Bounds on ground-state correlations in the extended Hubbard model on the dimerized zigzag ladder at n = 3/2

Spin-½ electrons move on an infinite one-dimensional lattice with sites A and B in each cell. Each cell's bonds, with the far end's cell offset in brackets, are of three types:
  α (strong): A–B, with t = 1, V = 0.5
  β (weak): B–A(1), with t = 0.8, V = 0.4
  γ (second neighbours): A–A(1), B–B(1), with t = −0.3, V = 0.15
Each site has four bonds.

  H = Σ_bonds [−t T_ij + V n_i n_j] + Σ_sites U d_i,

with T_ij = Σ_σ (c†_iσ c_jσ + h.c.), n_i = n_i↑ + n_i↓ and d_i = n_i↑ n_i↓. Here U = 2. There are n = 3/2 electrons per site, or 3 per cell, and e is the ground-state energy per site. What can be proved about ⟨d(A0)⟩ and ⟨n(B0) n(A1)⟩ and about other local means, in any ground state averaged over the translations and point symmetries of H? Sites are named by position, so B1 is site B of cell 1.

Bounds and proved ranges are rounded outwards (lower ends down, upper ends up), and a tiny safety margin can shift even round values. Percentages and ratios come from the printed numbers.

Averaging also over spin rotations changes none of the means bounded here. The state's expectation values (moments) have the given density, and obey four more kinds of constraint. Minimizing and maximizing a mean over all symmetric moments that do so is a semidefinite program, whose dual certifies the range.

Positivity: ⟨O†O⟩ ≥ 0 for every O on one bond, and for all linear combinations of the following. Operators are taken from windows: those of radius 0 to 2, counted in bonds, around the sites A0 B0 A1 hold 3, 7 and 11 sites. The largest supplies c_i; b_i. That of radius 0 supplies S_i; {n_i, n_i²}; c_i c_i; c†_i c_j; c_i c_j; ñ_i c_j; S_i c_j; c†_i c_j c_j; S_i S_j; c†_i c_j c_k; S_i b_j; ñ_i ñ_j c_k. Here a pair i, j is a bond; a triple i, j, k is any three connected sites; ñ_i = n_i − 1; b_iσ = (2n_i,−σ − 1)c_iσ; S is the spin. Adjoints and all spin components are included. Positivity is also imposed for all O on the sites A0 B0 A1, A0 B0 B1, B0 A1 A2 and A0 A1 A2. These involve 660 moments and give e ≥ 1.3622.

Energy: a ground state lies below every trial state. Uncorrelated sites, filled at random so as to minimize just the on-site terms, have energy 2.35. A Hartree–Fock state with no appreciable local spins and about equal densities on all sites gives e ≤ 1.4192. Matrix-product states of bond dimension 16, 40 and 100 give e ≤ 1.4007, 1.3970 and 1.3963. So the moments' energy is held below 1.3963.

Stationarity: ⟨[H, O]⟩ = 0 for every number-conserving O. A search among O of low degree gave eight independent equations with no new moments, raising the bound to 1.3624. An example follows. We write X_ij = Σ_σ (c†_iσ c_jσ + h.c.) n_i,−σ.
O = Σ_σ c†_iσ c_jσ − h.c., with i = A2, j = A1, gives after merging equivalent terms
  −0.8⟨T(A1,B1)⟩ − 1.85⟨X(A1,A2)⟩ + 1.85⟨X(A2,A1)⟩ − ⟨T(A1,B2)⟩ + ⟨T(B1,A2)⟩ + 0.8⟨T(B0,A2)⟩ − 0.1⟨n(B1) T(A1,A2)⟩ + 0.5⟨n(B2) T(A1,A2)⟩ − 0.15⟨n(A0) T(A1,A2)⟩ + 0.15⟨n(A2) T(A0,A1)⟩ − 0.4⟨n(B0) T(A1,A2)⟩ = 0.
From the best trial state's unrounded means these terms are about −0.73, 0.89, −0.88, −0.33, 0.85, 0.20, 0.11, −0.50, 0.14, −0.14 and 0.39, which cancel to two decimals.

Stability: the state is a ground state of H − μN for some chemical potential μ, so ⟨O†[H − μN, O]⟩ ≥ 0. This is imposed for linear combinations of one-site operators from the window of radius 0. Since μ is unknown, they have to conserve N. For Hermitian O it is the sum rule ⟨[O, [H, O]]⟩ ≥ 0:
  O = d(A1) gives ⟨X(A1,B1)⟩ − 0.3⟨X(A1,A2)⟩ − 0.3⟨X(A2,A1)⟩ + 0.8⟨X(B0,A1)⟩ ≥ 0;
  O = n(A1) gives ⟨T(A1,B1)⟩ − 0.6⟨T(A1,A2)⟩ + 0.8⟨T(B0,A1)⟩ ≥ 0.

The table has the proved ranges as constraints are added, and then as some are weakened again.
constraints | ⟨d(A0)⟩ | ⟨n(B0) n(A1)⟩ | seconds
single bonds and energy | 0.4999 to 0.6339 | 1.999 to 2.501 | 0.1
positivity and energy | 0.5128 to 0.5660 | 2.074 to 2.236 | 3
+ stationarity | 0.5250 to 0.5510 | 2.094 to 2.209 | 3
+ stability | 0.5250 to 0.5510 | 2.094 to 2.209 | 2
all four, with the mean-field ceiling 1.4192 | 0.5215 to 0.5566 | 2.079 to 2.229 | 2
no energy ceiling | 0.4999 to 0.7501 | 1.999 to 3.001 | 2
no energy ceiling and no stability | 0.4999 to 0.7501 | 1.999 to 3.001 | 2
For ⟨d(A0)⟩, stationarity narrows the range by 51%. With no ceiling it is 9.6 times as wide. For ⟨n(B0) n(A1)⟩, stationarity narrows the range by 29%. With no ceiling it is 8.7 times as wide.

With all constraints, and P_ij = c†_i↑ c†_i↓ c_j↓ c_j↑ + h.c., the proved ranges are these, beside uncertified values.
mean | bonds apart | proved range | best trial state | mean field
⟨d(A0)⟩ | 0 | 0.5250 to 0.5510 | 0.5399 | 0.5625
⟨T(B0,A1)⟩ | 1 | 0.772 to 0.910 | 0.854 | 0.874
⟨T(A0,A1)⟩ | 1 | −0.678 to −0.542 | −0.615 | −0.637
⟨T(A0,B0)⟩ | 1 | 0.840 to 0.948 | 0.913 | 0.924
⟨S(A0)·S(A1)⟩ | 1 | −0.114 to −0.013 | −0.051 | −0.038
⟨S(A0)·S(B0)⟩ | 1 | −0.116 to −0.042 | −0.082 | −0.080
⟨S(B0)·S(A1)⟩ | 1 | −0.123 to −0.039 | −0.081 | −0.072
⟨n(B0) n(A1)⟩ | 1 | 2.094 to 2.209 | 2.161 | 2.155
⟨n(A0) n(A1)⟩ | 1 | 2.117 to 2.268 | 2.209 | 2.199
⟨n(A0) n(B0)⟩ | 1 | 2.081 to 2.186 | 2.140 | 2.143
⟨P(A0,A1)⟩ | 1 | −0.018 to 0.077 | 0.030 | 0.051
⟨P(A0,B0)⟩ | 1 | 0.025 to 0.095 | 0.067 | 0.107
⟨P(B0,A1)⟩ | 1 | 0.019 to 0.091 | 0.060 | 0.095

The sign of the spin correlation is antiferromagnetic for ⟨S(A0)·S(A1)⟩, ⟨S(A0)·S(B0)⟩ and ⟨S(B0)·S(A1)⟩. The ranges exclude the mean-field value of ⟨d(A0)⟩, ⟨P(A0,B0)⟩ and ⟨P(B0,A1)⟩. The energy itself is known to 3.6% of the 0.9537 gained over the uncorrelated sites: 1.3624 ≤ e ≤ 1.3963.